A trapped atom with Weyl spin–orbit coupling

A spin-½ particle in three continuum dimensions has H = ½p² + ½r² + 1.5σ·p + ½σ·L, with Pauli matrices σ and ħ = m = 1. Enclose E, the third level of total angular momentum J = 5/2.

Bounds, including intermediate ones, are rounded outwards (lower ones down, upper ones up). Relative gaps come from the printed numbers.

The oscillator states (n, ℓ) in this sector have ℓ = 2 or 3, and energy 2n + ℓ + 3/2. On them σ·L = 2 and −4. The term in σ·p joins (n, 2) to (n, 3), with the squared element 2.25(n + 7/2), and (n, 3) to (n + 1, 2), with 2.25(n + 1). The sector is a chain with energies aᵢ and bonds bᵢ from i to i + 1:
i | n, ℓ | aᵢ | bᵢ²
0 | 0, 2 | 4.5 | 7.875
1 | 0, 3 | 2.5 | 2.25
2 | 1, 2 | 6.5 | 81/8
3 | 1, 3 | 4.5 | 4.5
4 | 2, 2 | 8.5 | 99/8
5 | 2, 3 | 6.5 | 6.75
6 | 3, 2 | 10.5 | 14.625
7 | 3, 3 | 8.5 | 9
8 | 4, 2 | 12.5 | 16.875
9 | 4, 3 | 10.5 | 11.25
10 | 5, 2 | 14.5 | 19.125
11 | 5, 3 | 12.5 | 13.5
12 | 6, 2 | 16.5 | 21.375
13 | 6, 3 | 14.5 | 15.75

Cutting the chain gives upper bounds. For lower bounds, Cauchy–Schwarz trades each bond b of the tail for shifts −w and −b²/w of its two sites. If the tail then stays above ε, there are at most as many levels below ε as negative pivots dᵢ = aᵢ − ε − bᵢ²/dᵢ₊₁.

Keep 6 sites, with w alternating between 2.2 and 4.4 from b₅ on. Site 6 becomes 10.5 − 4.4 − 6.75/2.2 ≥ 3.0, and site 7 becomes 8.5 − 2.2 − 14.625/4.4 ≥ 2.9. Every two sites these rise by 0.98 and 1.5. At ε = 2.9:
  d₅ = 3.6 − 2.2 ≈ 1.40
  d₄ = 5.6 − (99/8)/1.40 ≈ −3.24
  d₃ = 1.6 + 4.5/3.24 ≈ 2.989
  d₂ = 3.6 − (81/8)/2.989 ≈ 0.213
  d₁ = −0.4 − 2.25/0.213 ≈ −11.0
  d₀ = 1.6 + 7.875/11.0 ≈ 2.3
With two negative pivots, E ≥ 2.9. The plain cut at ε = 4.3 has
  d₅ = 2.2
  d₄ = 4.2 − (99/8)/2.20 ≈ −1.425
  d₃ = 0.2 + 4.5/1.425 ≈ 3.3579
  d₂ = 2.2 − (81/8)/3.3579 ≈ −0.8153
  d₁ = −1.8 + 2.25/0.8153 ≈ 0.960
  d₀ = 0.2 − 7.875/0.960 ≈ −8.0
With three negative pivots, E ≤ 4.3.

Keep 12 sites, with w alternating between 1.3 and 2.2 from b₁₁ on. Site 12 becomes 16.5 − 2.2 − 13.5/1.3 ≥ 3.91538, and site 13 becomes 14.5 − 1.3 − 21.375/2.2 ≥ 3.48409. Every two sites these rise by 0.27 and 0.98. At ε = 3.17428:
  d₁₁ = 9.32572 − 1.3 ≈ 8.02572
  d₁₀ = 11.32572 − 19.125/8.02572 ≈ 8.942756
  d₉ = 7.32572 − 11.25/8.942756 ≈ 6.0677186
  d₈ = 9.32572 − 16.875/6.0677186 ≈ 6.5446088
  d₇ = 5.32572 − 9/6.5446088 ≈ 3.9505423
  d₆ = 7.32572 − 14.625/3.9505423 ≈ 3.6236966
  d₅ = 3.32572 − 6.75/3.6236966 ≈ 1.4629813
  d₄ = 5.32572 − (99/8)/1.4629813 ≈ −3.133035
  d₃ = 1.32572 + 4.5/3.133035 ≈ 2.762027
  d₂ = 3.32572 − (81/8)/2.762027 ≈ −0.340066
  d₁ = −0.67428 + 2.25/0.340066 ≈ 5.94208
  d₀ = 1.32572 − 7.875/5.94208 ≈ 0.00043
With two negative pivots, E ≥ 3.17428. The plain cut at ε = 3.17497 has
  d₁₁ = 9.32503
  d₁₀ = 11.32503 − 19.125/9.32503 ≈ 9.27409826
  d₉ = 7.32503 − 11.25/9.27409826 ≈ 6.11197406
  d₈ = 9.32503 − 16.875/6.11197406 ≈ 6.56405624
  d₇ = 5.32503 − 9/6.56405624 ≈ 3.953926574
  d₆ = 7.32503 − 14.625/3.953926574 ≈ 3.62617527
  d₅ = 3.32503 − 6.75/3.62617527 ≈ 1.4635645
  d₄ = 5.32503 − (99/8)/1.4635645 ≈ −3.130354
  d₃ = 1.32503 + 4.5/3.130354 ≈ 2.762567
  d₂ = 3.32503 − (81/8)/2.762567 ≈ −0.34004
  d₁ = −0.67497 + 2.25/0.34004 ≈ 5.9419
  d₀ = 1.32503 − 7.875/5.9419 ≈ −0.00030
With three negative pivots, E ≤ 3.17497.

In exact arithmetic, with gaps relative to the oscillator energy 1:
sites | first w | lower | upper | relative gap | seconds
3 | 4.6 | 0.7 | 7.5 | 6.8 | 0.04
4 | 1.8 | 1.7 | 6.4 | 4.7 | 0.03
5 | 4.7 | 1.9 | 6.3 | 4.4 | 0.04
6 | 2.2 | 2.9 | 4.3 | 1.4 | 0.04
8 | 1.4 | 3.17 | 3.34 | 0.17 | 0.04
10 | 1.3 | 3.173 | 3.189 | 0.016 | 0.03
12 | 1.3 | 3.17428 | 3.17497 | 6.9e-4 | 0.04
15 | 2 | 3.1743492 | 3.1743513 | 2.1e-6 | 0.04
18 | 1.2 | 3.1743492812 | 3.1743492833 | 2.1e-9 | 0.04

The eigenstate's weights on sites 0 to 11 are about 0.0214, 0.0048, 0.0927, 0.1230, 0.0564, 0.3261, 0.1676, 0.1571, 0.0330, 0.0151, 0.0021 and 6.1e-4 (uncertified).

The lowest level at four values of J:
J | without σ·p | lower | upper
1/2 | 1.5 | −0.81074 | −0.81073
3/2 | 2 | −0.37648 | −0.37647
5/2 | 2.5 | 0.09576 | 0.09577
7/2 | 3 | 0.58453 | 0.58454
Of these, J = 1/2 is the lowest.